Ground-state bootstrap of a Kerr oscillator and one linear mode with two-photon driving

Bosonic modes a and b have, with no cut-off on the number of quanta,
  H = a†²a² + a†a + 0.5(a†² + a²) + 4b†b + 0.25(a†b† + ab).
Bound its lowest eigenvalue E₀ on both sides.

Bounds, including derived ones, are rounded outwards (lower ones down, upper ones up). Widths and growth factors come from the printed numbers, and keep two significant digits.

Means are taken in a ground state, averaged over (a, b) → (−a, −b) and complex conjugation, so they are real. The equations of motion are
  [a, H] = 2a†a² + a† + a + 0.25b†
  [b, H] = 0.25a† + 4b
Stationarity, ⟨[O, H]⟩ = 0, gives
  O = a²: 4⟨a†a³⟩ + 4⟨a²⟩ + 2⟨a†a⟩ + 0.5⟨b†a⟩ + 1 = 0
  O = a†b: −2⟨a†b†a²⟩ + 0.25⟨a²⟩ − ⟨ab⟩ + 3⟨b†a⟩ − 0.25⟨b²⟩ = 0
  O = ab: 2⟨a†a²b⟩ + 0.25⟨a†a⟩ + 5⟨ab⟩ + ⟨b†a⟩ + 0.25⟨b†b⟩ + 0.25 = 0
  O = b²: 0.5⟨b†a⟩ + 8⟨b²⟩ = 0
No operator lowers the ground energy, so ⟨O†[H, O]⟩ ≥ 0:
  O = a: −2⟨a†²a²⟩ − ⟨a²⟩ − ⟨a†a⟩ − 0.25⟨ab⟩ ≥ 0
  O = a†: 2⟨a†²a²⟩ + ⟨a²⟩ + 5⟨a†a⟩ + 0.25⟨ab⟩ + 1 ≥ 0
  O = b: −0.25⟨ab⟩ − 4⟨b†b⟩ ≥ 0
  O = b†: 0.25⟨ab⟩ + 4⟨b†b⟩ + 4 ≥ 0
  O = a†a: −2⟨a²⟩ − 0.25⟨ab⟩ ≥ 0
  O = a†b: 2⟨a†²b†a²b⟩ − 0.25⟨a†a²b⟩ + ⟨b†a²b⟩ + ⟨a†b†ab⟩ + 0.25⟨b†ab²⟩ − 0.5⟨ab⟩ − 3⟨b†b⟩ ≥ 0

For a short certificate, H equals −0.146 + Σ v†Gv, where the positive pivots of G's Gaussian elimination show that it is a sum of squares:
  v = (a², 1), G = [1, 0.268; 0.268, 0.07462], pivots ≈ 1.0, 0.0028
    v†Gv = a†²a² + 0.268(a†² + a²) + 0.07462
  v = (b, b†, a, a†), G = [3.99722, 0, −0.012, 0.202; 0, 0.00278, 0.048, 0.012; −0.012, 0.048, 0.9314, 0.232; 0.202, 0.012, 0.232, 0.0686], pivots ≈ 4.0, 0.0028, 0.10, 3.0×10⁻⁴
    v†Gv = 0.232(a†² + a²) + a†a + 0.25(a†b† + ab) + 4b†b + 0.07138
So E₀ ≥ −0.146.

By themselves, squares O†O with O above weight 2 add nothing, since their leading terms can't cancel. They count in the rows that impose both ⟨O†O⟩ ≥ 0 and ⟨O†[H, O]⟩ ≥ 0. The weights are 1 for a and 2 for b. The table has the least and greatest ⟨H⟩ that the constraints allow, for all O up to a weight, from exactly checked semidefinite duals. The width between them is relative to 0.140, the best upper bound's gain over the best coherent state, whose energy is about −0.000061.

constraints | free moments | lower | upper | width | seconds
squares only | 9 | −0.1426 | none | — | 0.02
both, weight 2 | 9 | −0.1426 | −0.125 | 0.13 | 0.05
both, weight 3 | 20 | −0.1402512 | −0.140207 | 3.2×10⁻⁴ | 0.1
both, weight 4 | 35 | −0.140249285 | −0.140249275 | 7.1×10⁻⁸ | 0.3

A trial state with 30 oscillator states a mode gives E₀ ≤ −0.140249284. With constraints left out at weight 3, each bound's distance from the opposite end of the best interval, [−0.140249285, −0.140249284], grows by the factor in brackets:

restriction | lower | upper
O above weight 2 only annihilates | −0.1423 (×1100) | −0.125 (×360)
O above weight 2 has at most one creation operator | −0.14038 (×68) | −0.1355 (×110)
no O above weight 2 mixes modes | −0.140308 (×31) | −0.13996 (×6.8)
⟨O†[H, O]⟩ ≥ 0 only to weight 2, stationarity kept | −0.140308 (×31) | −0.125 (×360)
⟨O†O⟩ only to weight 2 | −0.14106 (×420) | −0.13948 (×18)

With ⟨H⟩ at most the trial state's energy, the constraints bound other means, beside uncertified values.

mean of | certified at weight 3 | an optimum with squares only
a†a | [0.06709, 0.06712] | 0.070
b†b | [0.002684, 0.002687] | 0.0028
a†²a² | [0.06793, 0.06796] | 0.072
a†² + a² | [−0.51882, −0.51874] | −0.54
a†b + b†a | [0.02630, 0.02632] | 0.028
a†b† + ab | [−0.10659, −0.10656] | −0.11
a†b†ab | [0.002933, 0.002937] | not fixed

The best coherent state, rounded to a = −0.1i and b = 0, gives E₀ ≤ 0.001. On the Fock states |0, 0⟩, |1, 1⟩, |2, 0⟩, |3, 1⟩, |4, 0⟩,
  H = [0, 0.25, 0.5√2, 0, 0; 0.25, 5, 0, 0.5√6, 0; 0.5√2, 0, 4, 0.25√3, √3; 0, 0.5√6, 0.25√3, 13, 0; 0, 0, √3, 0, 16],
and the vector (1, −0.05, −0.18, 0.01, 0.02) gives E₀ ≤ −0.14005. The ratio ⟨a†²a²⟩/⟨a†a⟩² is in [15.078, 15.099], so the quanta are bunched. The variance of a + a† is in [0.6153, 0.6155], below the vacuum's 1. The covariance of a†a and b†b is positive, in [0.002752, 0.002757].